Klein–Gordon levels of a spinless particle in the Hulthén potential, from both sides

In the continuum in two dimensions (ħ = c = 1, unit mass), (E − V)²ψ = (1 − ∇²)ψ with V = −0.0045/(e^(0.01r) − 1). The less singular solution is taken at r = 0. Bound the lowest positive E for |m| = 1, |m| = 2 and |m| = 3. Errors are relative to the binding energy 1 − E.

Bounds are rounded outwards (lower ones down, upper ones up). Errors come from the printed numbers.

In each sector, and for any φ(r), completing a square gives 1 − ∇² ≥ M = 1 + φ′ + (2|m| + 1)φ/r − φ². A solution needs (E − V)² ≥ M somewhere, and V ≤ 0, so E ≥ inf L with L = V + √M. From above, a trial energy E < 1 is at or above the level once ⟨(E − V)²⟩ ≥ 1 + ⟨p²⟩ in some state, so any reduced radial function u gives E ≤ ⟨V⟩ + √(1 + ⟨p²⟩ − ⟨V²⟩ + ⟨V⟩²). From a simple start, and with coefficients from convex optimization, each step adds the term that does best and can be rounded and proved in interval arithmetic, with near ties going to the shorter formula. A few of the others, picked by rank, are compared with it, using unrounded and uncertified optima. The tables give L at a few radii, the lower bound's error, and the time to round and prove it. Errors are measured from the middle of a validated node count's interval.

Take |m| = 1. As V ≥ −0.45/r, N = ½ + √(1 − 0.2025) ≈ 1.39303 gives E ≥ N/√(N² + 0.2025) ≥ 0.9515 (5.0%).
1. With φ = 0.13/r + 0.3027, M = 0.2431/r² + 0.829398/r + 0.90837271 and L ≥ 0.95307, tightest at r ≈ 3.1 and ∞.
2. Adding 1/(20 + r) removes 83% of the error. That gain would be 98% as large with r e^(−0.2r) and 53% with r/(4 + r²). With φ = 0.107/r + 0.3008 + 0.16/(20 + r), M = 0.202551/r² + 0.8380288/r + 0.90951936 + 0.44576/(r(20 + r)) − 0.096256/(20 + r) − 0.1856/(20 + r)² and L ≥ 0.95368, tightest at r ≈ 4.3 and ∞.
3. Adding r/(400 + r²) removes 96% of the error. That gain would be 99.8% as large with r e^(−0.05r) and 52% with 1/√r. With φ = 0.106972/r + 0.3004 + 0.143/(20 + r) + 0.1032r/(400 + r²), φ′ + 3φ/r = 0.213944/r² + 0.9012/r + 0.286(30 + r)/(r(20 + r)²) + 0.2064(800 + r²)/(400 + r²)² and L ≥ 0.953804, tightest at r ≈ 3.0 and 9.5.
4. Adding e^(−0.5r) removes 47% of the error. That gain would be 96% as large with r/√(4 + r²) and 67% with r/(10 + r). With φ = 0.10698/r + 0.3004 + 0.1444/(20 + r) + 0.0986r/(400 + r²) − 0.00025e^(−0.5r), φ′ + 3φ/r = 0.21396/r² + 0.9012/r + 0.2888(30 + r)/(r(20 + r)²) + 0.1972(800 + r²)/(400 + r²)² + 0.000125(r − 6)e^(−0.5r)/r and L ≥ 0.9538064, tightest at r ≈ 2.8 and 7.8.
A node count gives 0.953809090 < E < 0.953809092.
step | L(1) | L(2.9) | L(5.5) | L(9.2) | L(20) | error | time
1 | 0.95968 | 0.95309 | 0.95347 | 0.95400 | 0.95459 | 1.6% | 70 ms
2 | 0.95450 | 0.95374 | 0.95371 | 0.95388 | 0.95433 | 0.28% | 0.1 s
3 | 0.9538585 | 0.9538040 | 0.9538079 | 0.9538043 | 0.953916 | 0.011% | 0.3 s
4 | 0.9538090 | 0.9538065 | 0.9538071 | 0.9538074 | 0.953935 | 0.0058% | 0.4 s
u = r^(3/2) e^(−0.33r) has ⟨p²⟩ = 0.1089, ⟨V⟩ ≈ −0.096773 and ⟨V²⟩ ≈ 0.014264, so the root is about 1.050715 and E ≤ 0.95395 (0.31%). u = r^1.39 e^(−0.307r) has ⟨p²⟩ ≈ 0.110087952, ⟨V⟩ ≈ −0.097161573 and ⟨V²⟩ ≈ 0.014988636, so the root is about 1.050970831 and E ≤ 0.95380926 (0.00037%). The Schrödinger level, near 0.95722 with its rest mass, is too high by about 7.4%.

Take |m| = 2. As V ≥ −0.45/r, N = ½ + √(4 − 0.2025) ≈ 2.44872 gives E ≥ N/√(N² + 0.2025) ≥ 0.9835 (16%).
1. With φ = 0.2/r + 0.171, M = 0.76/r² + 0.7866/r + 0.970759 and L ≥ 0.98527, tightest at r ≈ 11 and ∞.
2. Adding r e^(−0.05r) removes 91% of the error. That gain would be 98% as large with r/(400 + r²). With φ = 0.1/r + 0.1686 + 0.00123r e^(−0.05r), M = 0.39/r² + 0.80928/r + 0.97157404 + 0.007134e^(−0.05r) − 0.000476256r e^(−0.05r) − 0.0000015129r²e^(−0.1r) and L ≥ 0.985681, tightest at r ≈ 19 and ∞.
3. Adding r/√(100 + r²) removes 42% of the error. That gain would be 90% as large with e^(−0.5r). With φ = 0.052/r + 0.181 + 0.00136r e^(−0.05r) − 0.0125r/√(100 + r²), φ′ + 5φ/r = 0.208/r² + 0.905/r + 0.000068(120 − r)e^(−0.05r) − 0.0625(120 + r²)/(100 + r²)^(3/2) and L ≥ 0.985697, tightest at r ≈ 7.3 and 18.
A node count gives 0.985719485 < E < 0.985719486.
step | L(5) | L(9.5) | L(15) | L(23) | L(40) | error | time
1 | 0.98856 | 0.98537 | 0.98540 | 0.98579 | 0.98629 | 3.1% | 60 ms
2 | 0.985874 | 0.985696 | 0.985692 | 0.985698 | 0.986035 | 0.27% | 0.1 s
3 | 0.985732 | 0.985707 | 0.985704 | 0.985715 | 0.986058 | 0.16% | 0.2 s
u = r^(5/2) e^(−0.18r) has ⟨p²⟩ = 0.0324, ⟨V⟩ ≈ −0.0302125 and ⟨V²⟩ ≈ 0.0011746, so the root is about 1.0159420 and E ≤ 0.985730 (0.074%). u = r^2.44 e^(−0.18r) has ⟨p²⟩ ≈ 0.0340180835, ⟨V⟩ ≈ −0.0310079287 and ⟨V²⟩ ≈ 0.0012448281, so the root is about 1.0167274694 and E ≤ 0.985719541 (0.00039%).

Take |m| = 3. As V ≥ −0.45/r, N = ½ + √(9 − 0.2025) ≈ 3.46606 gives E ≥ N/√(N² + 0.2025) ≥ 0.99167 (35%).
1. With φ = 0.4/r + 0.1137, M = 2.24/r² + 0.70494/r + 0.98707231 and L ≥ 0.99351, tightest at r ≈ 22 and ∞.
2. Adding r e^(−0.02r) removes 92% of the error. That gain would be 99% as large with r/(2500 + r²). With φ = 0.2/r + 0.1112 + 0.000698r e^(−0.02r), M = 1.16/r² + 0.73392/r + 0.98763456 + 0.0053048e^(−0.02r) − 0.0001691952r e^(−0.02r) − 0.000000487204r²e^(−0.04r) and L ≥ 0.993787, tightest at r ≈ 18 and 47.
3. Adding r e^(−0.1r) removes 89% of the error. That gain would be 93% as large with e^(−0.2r). With φ = 0.102/r + 0.111 + 0.0007682r e^(−0.02r) + 0.001285r e^(−0.1r), φ′ + 7φ/r = 0.612/r² + 0.777/r + 0.000015364(400 − r)e^(−0.02r) + 0.0001285(80 − r)e^(−0.1r) and L ≥ 0.9938089, tightest at r ≈ 36.
A node count gives 0.9938116167 < E < 0.9938116168.
step | L(10) | L(20) | L(30) | L(42) | L(60) | error | time
1 | 0.99643 | 0.99354 | 0.99365 | 0.99394 | 0.99425 | 4.9% | 60 ms
2 | 0.994301 | 0.993791 | 0.993806 | 0.993790 | 0.993811 | 0.40% | 0.1 s
3 | 0.9938193 | 0.9938096 | 0.9938090 | 0.9938097 | 0.9938402 | 0.044% | 0.2 s
u = r^(7/2) e^(−0.13r) has ⟨p²⟩ = 0.0169, ⟨V⟩ ≈ −0.014579415 and ⟨V²⟩ ≈ 0.000258643, so the root is about 1.008391747 and E ≤ 0.99381234 (0.012%). u = r^3.47 e^(−0.128r) has ⟨p²⟩ ≈ 0.0166687276, ⟨V⟩ ≈ −0.0144654706 and ⟨V²⟩ ≈ 0.0002551552, so the root is about 1.0082771555 and E ≤ 0.993811685 (0.0011%).

Without the node counts, the best bounds above put the steps from one of these levels to the next between 0.031887 and 0.031914, and between 0.008089 and 0.008115.